Ground state of a quantum tree with nine Dirichlet ends

The wires are AB, BC, CD, CF, DE, EG, GH, HI, HK, IJ, IL, BO, DO, EO, FO, FO, GO, HO, KO, KO of length 1. On each, the Hamiltonian is −d²/dx². At an end marked O, ψ = 0. At the vertices A to L, ψ is continuous and its outgoing slopes add up to zero. Bound the lowest level λ₁.

Bounds are rounded outwards (lower ones down, upper ones up), and the tabulated energies are rounded up. Gaps come from the printed bounds.

The total length is 20, and cutting AB, HI, IJ or IL would isolate a part from O, so rearrangement onto an interval with one free end gives λ₁ ≥ π²/1600 ≥ 0.00616.

The torsion function w solves −w″ = 1. Its vertex values, named after the vertices, obey Σ(own − neighbour's)/ℓ = Σℓ/2, summed over a vertex's wires, of lengths ℓ:

2A − 2B = 1
−2A + 6B − 2C = 3
−2B + 6C − 2D − 2F = 3
−2C + 6D − 2E = 3
−2D + 6E − 2G = 3
−2C + 6F = 3
−2E + 6G − 2H = 3
−G + 4H − I − K = 2
−2H + 6I − 2J − 2L = 3
−2I + 2J = 1
−2H + 6K = 3
−2I + 2L = 1

So (A, B, C, D, E, F, G, H, I, J, K, L) = (1344, 1087, 1146, 941, 906, 639, 1006, 1341, 2626, 2883, 704, 2883)/514.

wire | ℓ | w, with x from the first end | maximum | ∫w | ∫w²
AB | 1 | 672/257 − x²/2 | 2.615 at A | 2.448 | 6.016
BC | 1 | 1087/514 + 158x/257 − x²/2 | 2.304 at x = 158/257 | 2.256 | 5.090
CD | 1 | 573/257 + 26x/257 − x²/2 | 2.235 at x = 26/257 | 2.113 | 4.481
CF | 1 | 573/257 − 125x/257 − x²/2 | 2.230 at C | 1.820 | 3.394
DE | 1 | 941/514 + 111x/257 − x²/2 | 1.924 at x = 111/257 | 1.880 | 3.536
EG | 1 | 453/257 + 357x/514 − x²/2 | 2.004 at x = 357/514 | 1.943 | 3.781
GH | 1 | 503/257 + 296x/257 − x²/2 | 2.609 at H | 2.366 | 5.637
HI | 1 | 1341/514 + 3x − x²/2 | 5.109 at I | 3.942 | 16.064
HK | 1 | 1341/514 − 190x/257 − x²/2 | 2.609 at H | 2.073 | 4.425
IJ | 1 | 1313/257 + x − x²/2 | 5.609 at J | 5.442 | 29.641
IL | 1 | 1313/257 + x − x²/2 | 5.609 at L | 5.442 | 29.641
BO | 1 | 1087/514 − 415x/257 − x²/2 | 2.115 at B | 1.141 | 1.675
DO | 1 | 941/514 − 342x/257 − x²/2 | 1.831 at D | 0.999 | 1.278
EO | 1 | 453/257 − 649x/514 − x²/2 | 1.763 at E | 0.965 | 1.191
FO | 1 | 639/514 − 191x/257 − x²/2 | 1.243 at F | 0.705 | 0.627
FO | 1 | 639/514 − 191x/257 − x²/2 | 1.243 at F | 0.705 | 0.627
GO | 1 | 503/257 − 749x/514 − x²/2 | 1.957 at G | 1.062 | 1.448
HO | 1 | 1341/514 − 542x/257 − x²/2 | 2.609 at H | 1.388 | 2.495
KO | 1 | 352/257 − 447x/514 − x²/2 | 1.370 at K | 0.768 | 0.748
KO | 1 | 352/257 − 447x/514 − x²/2 | 1.370 at K | 0.768 | 0.748

For a positive function, the least value of −w″/w is a lower bound (Barta), so λ₁ ≥ 1/max w ≥ 0.1782. As a trial state, w gives λ₁ ≤ ∫w/∫w² ≈ 40.226/122.54, at most 0.3283.

Grounding one more vertex (ψ = 0 there) gives a lowest level of at most λ₂. The new torsion function peaks at 5.600 for A, 5.590 for B, 89/16 for C, 5.509 for D, 75/14 for E, 5.597 for F, 39/8 for G, 3 for H, 2.594 for I, 2.601 for J, 5.086 for K and 2.601 for L. With I grounded it has A = 1917/739, B = 3095/1478, C = 1617/739, D = 2573/1478, E = 1134/739, F = 1817/1478, G = 1007/739, H = 1557/1478, J = 1/2, K = 629/739, L = 1/2 and peaks at A, so Barta gives λ₂ ≥ 0.385.

With more digits, the energy of w is 40.2260/122.542 ≈ 0.32826, and its variance is 20/122.542 − 0.32826² ≈ 0.05545. Temple's bound is 0.32826 − 0.05545/(0.385 − 0.32826), which leaves nothing. Each further step solves −v″ = w and replaces w by v. The table gives its energy and variance, and Temple's bound both with λ₂ ≥ 0.385 and with λ₂ ≥ 0.545, which an exact count of levels proves.

step | upper | variance | lower, with 0.385 | with 0.545 | smaller gap/upper | time so far
1 | 0.3283 | 0.05545 | no bound | 0.0724 | 78% | <1 ms
2 | 0.2594 | 0.005385 | 0.2165 | 0.2405 | 7.3% | 5 ms
3 | 0.2463 | 0.000989 | 0.2391 | 0.2429 | 1.4% | 9 ms
4 | 0.243701 | 0.000191 | 0.24234 | 0.24306 | 0.26% | 10 ms

With the bound on λ₂ at 2.24 times the last energy, this converges slowly. On a wire of length ℓ, a solution of energy k² is fixed by its end values, which allows an exact count. The number of levels below k² is Σ⌊kℓ/π⌋ plus the number of negative Gaussian pivots of the vertex matrix with diagonal Σ cot kℓ and off-diagonals −1/sin kℓ.

Here every kℓ is below π, so only the pivots count.

k | pivots, A to L | count
0.493 | 1.86, 3.19, 4.18, 4.52, 4.60, 4.21, 4.60, 6.47, 4.89, 0.949, 4.70, 0.00013 | 0
0.4931 | 1.86, 3.18, 4.18, 4.52, 4.59, 4.21, 4.60, 6.47, 4.89, 0.949, 4.70, −0.00036 | 1

The count alone gives 0.243049 ≤ λ₁ ≤ 0.243148. The iteration's best lower bound is sharper, so in all 0.24306 ≤ λ₁ ≤ 0.243148.